Sums of squares for the gap of a 5-state chain with a matrix-product ground state

On an infinite chain with the states |0⟩, |1⟩, |2⟩, |3⟩, |4⟩, Ω has amplitudes ⋯A(s₁)A(s₂)⋯, where
A(0) = [[0,1,0], [0,0,−2], [2,0,0]]
A(1) = [[2,0,0], [0,−1,0], [0,0,−2]]
A(2) = [[0,1,0], [0,0,1], [1,0,0]]
A(3) = [[2,0,0], [0,2,0], [0,0,−1]]
A(4) = [[0,0,1], [−1,0,0], [0,1,0]]
In H = Σhᵢ, each h projects 2 adjacent sites on the kernel of their density matrix in Ω. Bound the bulk gap Δ.

All bounds are rounded outwards (lower ones down, upper ones up). The percentage width comes from the printed bounds.

The entries of A(s₁)A(s₂) give the 2-site states that occur in Ω:
(1,1): −|04⟩ + 4|11⟩ + 4|13⟩ − |24⟩ + 4|31⟩ + 4|33⟩ + 2|40⟩ + |42⟩
(1,2): −|01⟩ + 2|03⟩ + 2|10⟩ + 2|12⟩ − |21⟩ + 2|23⟩ + 2|30⟩ + 2|32⟩ + |44⟩
(1,3): −2|00⟩ + |02⟩ + 2|14⟩ − 2|20⟩ + |22⟩ + 2|34⟩ − 2|41⟩ − |43⟩
(2,1): −4|00⟩ − 2|02⟩ + |14⟩ + 2|20⟩ + |22⟩ − 2|34⟩ − 2|41⟩ − 2|43⟩
(2,2): −2|04⟩ + |11⟩ − 2|13⟩ + |24⟩ − 2|31⟩ + 4|33⟩ − |40⟩ − |42⟩
(2,3): 4|01⟩ + 2|03⟩ + 2|10⟩ − |12⟩ − 2|21⟩ − |23⟩ − 4|30⟩ + 2|32⟩ − |44⟩
(3,1): 4|01⟩ + 4|03⟩ − 4|10⟩ − 2|12⟩ + 2|21⟩ + 2|23⟩ − 2|30⟩ − |32⟩ − |44⟩
(3,2): 2|00⟩ + 2|02⟩ − 2|14⟩ + |20⟩ + |22⟩ − |34⟩ − |41⟩ + 2|43⟩
(3,3): 2|04⟩ + 4|11⟩ + 2|13⟩ + |24⟩ + 2|31⟩ + |33⟩ − 2|40⟩ + |42⟩
They span 9 of 25 dimensions. Products of length 2 span all 3×3 matrices and 3 sites have exactly 9 zero-energy states. So on any longer stretch those differ only by their end indices, and Ω is the infinite chain's only one. The range of h, split into the parts P that it does not mix, is the orthogonal complement, spanned by these vectors:
P₁: |20⟩ + |34⟩; |02⟩ + |14⟩ + |20⟩ − |22⟩; |02⟩ − |14⟩ + |22⟩ + |41⟩ − 2|43⟩; |00⟩ + 2|14⟩ + |20⟩ + 2|22⟩ + |41⟩; 3|00⟩ − |02⟩ − 2|41⟩ − 3|43⟩
P₂: |01⟩ − |03⟩ − |10⟩ + |12⟩ + |32⟩ + |44⟩; |01⟩ − |03⟩ − |12⟩ − |21⟩ + |23⟩ + |30⟩; |01⟩ − |10⟩ + |12⟩ − |21⟩ − |23⟩ + |30⟩; |03⟩ + |10⟩ + |21⟩ − |23⟩ − |32⟩ + |44⟩; |10⟩ + |12⟩ + |23⟩ − |30⟩ − 2|32⟩; 2|01⟩ − |03⟩ + |10⟩ + 2|12⟩ + 2|21⟩ + |30⟩ − 2|44⟩
P₃: |13⟩ − |31⟩; |04⟩ − |11⟩ + |33⟩ + |42⟩; 2|04⟩ + 2|11⟩ − |13⟩ − 2|24⟩ − 2|31⟩ + 2|40⟩; |04⟩ − |11⟩ − 3|24⟩ + |31⟩ + |33⟩ − 2|40⟩ − 2|42⟩; 2|04⟩ + |11⟩ + 2|24⟩ − |31⟩ + 3|40⟩ − 2|42⟩

The transfer map E(X) = ΣA(s)XA(s)ᵀ is [[8,2,1], [1,5,5], [5,1,5]] on X₁₁,X₂₂,X₃₃ and [[2,−1,−1], [−1,0,−3], [3,1,−6]] on X₁₂,X₂₃,X₃₁ (likewise transposed). From (x + 2)²(x − 11)(x² + 2x − 11)²(x² − 7x + 16) = 0 its top eigenvalue is λ = 11, with left eigenvector L = diag(31, 13, 16) and right R = diag(1, 1, 1). The next in modulus is −4.46, so the correlation length is 1.11.

One site has density matrix [[147,0,37,0,0], [0,201,0,130,0], [37,0,60,0,0], [0,130,0,192,0], [0,0,0,0,60]]/660. A single mode Σₓe^(ikx)(Oₓ − ⟨O⟩)Ω is orthogonal to Ω, so Δ is at most its energy f/S, where f and S are the Fourier sums over all x of ⟨O₀†HOₓ⟩ and of the connected Cₓ = ⟨O₀†Oₓ⟩. Cₓ and S come from unrounded values. The 9 best distinct bounds from the |s⟩⟨t|, with k the best multiple of π/2 or π/3 for each O:
O | ⟨O⟩ | C₀, C₁, C₂ | f | k | S | Δ ≤
|0⟩⟨1| | 0 | 67/220, −107/3630, 0.00709 | 0.269 + 0.0457 cos k | π | 0.390 | 0.573
|0⟩⟨3| | 0 | 16/55, −9/605, 93/6655 | 0.2766 + 0.03704 cos k | π | 439/1210 | 0.661
|1⟩⟨0| | 0 | 49/220, −107/3630, 0.00709 | 0.232 + 0.0190 cos k | π | 0.308 | 0.692
|1⟩⟨2| | 0 | 1/11, −5/363, 97/15972 | 0.09907 − 0.01697 cos k | π | 458/3267 | 0.828
|1⟩⟨3| | 13/66 | 0.252, 0.0455, 0.0177 | 0.2995 − 0.01723 cos k | 0 | 0.3902 | 0.724
|1⟩⟨4| | 0 | 1/11, −59/3630, 41/79860 | 0.09240 − 0.01155 cos k | π | 0.1286 | 0.809
|3⟩⟨0| | 0 | 49/220, −9/605, 93/6655 | 0.234 − 8.10×10⁻⁶ cos k | π | 713/2420 | 0.795
|3⟩⟨1| | 13/66 | 0.266, 0.0455, 0.0177 | 0.324 + 0.0119 cos k | 0 | 0.404 | 0.832
|3⟩⟨4| | 0 | 1/11, −7/1210, 29/13310 | 0.09379 + 0.01287 cos k | π | 0.1103 | 0.734
Optimizing a plane wave of one tensor B that replaces the A's on 1, 2, 3 sites (36, 180, 900 parameters, 3 s) gives Δ ≤ 0.0811, 0.0672, 0.0651 at k = π.

Lower bounds. Let εₘ be the least nonzero level of m consecutive terms with open ends. Terms more than 1 apart commute, so their products are ≥ 0, and ‖h‖ ≤ 1. Squaring the block and adding its translates, as Knabe did, then gives Δ ≥ (mεₘ − 1)/(m − 1), which no length below makes positive. More flexibly, a semidefinite program makes Σᵢⱼhᵢhⱼ/(m − |i − j|) − γΣhᵢ/m + Y⊗1 − 1⊗Y ≥ 0 on the block, where Y acts on the excited states of m − 1 terms, within each class of strings that they connect. Over all translates Y cancels and only distant products are missing, so H² ≥ γH and Δ ≥ γ.
m | largest matrix | εₘ ≥ | unknowns in Y | γ | seconds
2 | 42 | 0.0813 | 51 | fails (≈ −0.45) | 0.04
3 | 209 | 0.0645 | 2301 | 0.0259 | 4

What mattered at m = 3. Each version of that inequality is limited by a worst block state (uncertified), whose products at distance 0, 1, … add up to about the best γ, in units of its energy. With Y = 0 it has 23, 54, 23% of its energy on successive terms, whereas Y forces equal shares.
version | % of its energy in the leading parts of h | products by distance | γ
Y = 0 | P₃: 42, P₂: 31, P₁: 27 | 1.000, −1.429, 0.099 | none
no products beyond distance 1 | P₃: 38, P₂: 35, P₁: 27 | 1.000, −1.202 | none
full | P₃: 38, P₂: 37, P₁: 25 | 1.0000, −1.0805, 0.1065 | 0.0259
The best trial state puts 25, 45, 30% of its energy in P₁, P₂, P₃.

So 0.0259 ≤ Δ ≤ 0.0651, a width of 60% of the upper bound. A ring of 6 sites has gap 0.0585 (uncertified).